Quantum free energy of a crystal with the kagome structure at T = 1/4

An infinite planar crystal has lattice vectors (2, 0) and (0, 2) along two unit axes at 60°, with A of mass 1 at (0, 0), (1, 0), (0, 1). Each pair along a unit vector n has energy ½κ(n·(u − u′))² in its in-plane displacements, with κ = 4 at distance 1 and κ = 1 at distance √3. With ħ and Boltzmann's constant 1, bound W, the excess of the quantum over the classical free energy per mode.

Bounds are rounded outwards (lower ones down, upper ones up), and the gaps between them come from the printed numbers.

W is the mean of g = T ln(sinh y/y), y = 2√x, over the eigenvalues x = ω² of D, the matrix of force constants. As a sum of T ln(1 + x/ν²) over Matsubara frequencies ν, g(x) has derivatives of alternating sign. Since (a − b)² ≤ 2a² + 2b² for each spring, x is at most twice the highest ω² of one atom with the rest clamped, so x ≤ 26.

Each site has four springs of 4 and four springs of 1, so its own block of D has eigenvalues 7, 13 and it adds to tr D² 7² + 13² + 4×16 + 4×1 = 286.

For k = 0, 1, …, the moments mₖ = ⟨xᵏ⟩ begin 1, 10, 143, 9621/4, 44206, 1716795/2, 553500121/32, 5724447777/16. The means of (26 − x)xᵏ begin 16, 117, 5251/4, 36661/2, 581917/2, 160686599/32.

A Gauss, Radau or Lobatto rule replaces the spectrum by a few weighted nodes with the same moments up to order K, fixing none, one or both ends of x's range as nodes. The others are the roots of a polynomial that is orthogonal under the weight which vanishes at those ends. The rule integrates a Hermite interpolant of g, whose remainder has one sign, so rules with a node at 0 give lower bounds and the others upper bounds.
K = 1: Lobatto gives (8/13) g(0) + (5/13) g(26), so W ≥ 0.690.
   Gauss gives g(10), so W ≤ 0.947.
K = 2: Radau gives (43/143) g(0) + (100/143) g(143/10), so W ≥ 0.847.
   Radau gives (256/299) g(117/16) + (43/299) g(26) ≈ 0.6480 + 0.2582, so W ≤ 0.907.
K = 3: Lobatto gives 0.2143 g(0) + 0.7055 g(5251/468) + 0.08015 g(26) ≈ 0 + 0.7239 + 0.1439, so W ≥ 0.867.
   Gauss, from the roots of 172x² − 3901x + 14414, gives 0.6001 g(4.647) + 0.3999 g(18.03) ≈ 0.324 + 0.566, so W ≤ 0.890.
K = 4: Radau, from the roots of 57656x² − 1569748x + 8579687, gives 0.1314 g(0) + 0.58533 g(7.5710) + 0.28331 g(19.655) ≈ 0 + 0.45431 + 0.42435, so W ≥ 0.8786.
   Radau, from the roots of 23408x² − 447028x + 1348339, gives 0.49840 g(3.7543) + 0.46098 g(15.343) + 0.04062 g(26) ≈ 0.22765 + 0.58572 + 0.07294, so W ≤ 0.8864.
K = 5: Lobatto, from the roots of x² − 23.6825x + 109.049, gives 0.1011 g(0) + 0.526164 g(6.25858) + 0.34793 g(17.424) + 0.024794 g(26) ≈ 0 + 0.35518 + 0.48129 + 0.04452, so W ≥ 0.8809.
   Gauss, from the roots of 901612x³ − 31571320x² + 293471916x − 588622663, gives 0.3670 g(2.761) + 0.442138 g(11.2625) + 0.1909 g(20.99) ≈ 0.13101 + 0.45484 + 0.29850, so W ≤ 0.8844.

Gaps are relative to the last row's midpoint, W ≈ 0.883, and some odd K are skipped.
K | W ≥ | W ≤ | gap/W
6 | 0.8825 | 0.8839 | 0.16%
7 | 0.88288 | 0.88351 | 0.071%
8 | 0.88314 | 0.88342 | 0.032%
10 | 0.883270 | 0.883333 | 0.0071%
12 | 0.883295 | 0.883310 | 0.0017%
14 | 0.8832998 | 0.8833033 | 0.00040%
16 | 0.88330121 | 0.88330206 | 9.6×10⁻⁵%
These rules and 18 exact moments took 0.3 s. The Wigner–Kirkwood series begins 5/3 − 143/45 + 4276/315 − 353648/4725 ≈ −62.78, with growing terms. At K = 8, knowing only x ≤ 52 gives W ≤ 0.88347, and having no ceiling W ≤ 0.88351, which multiply the gap by 1.2 and 1.3.

The derivatives of √x alternate too, so the K = 16 rules put the zero-point energy per mode at 1.4769 ≤ ⟨ω⟩/2 ≤ 1.4786.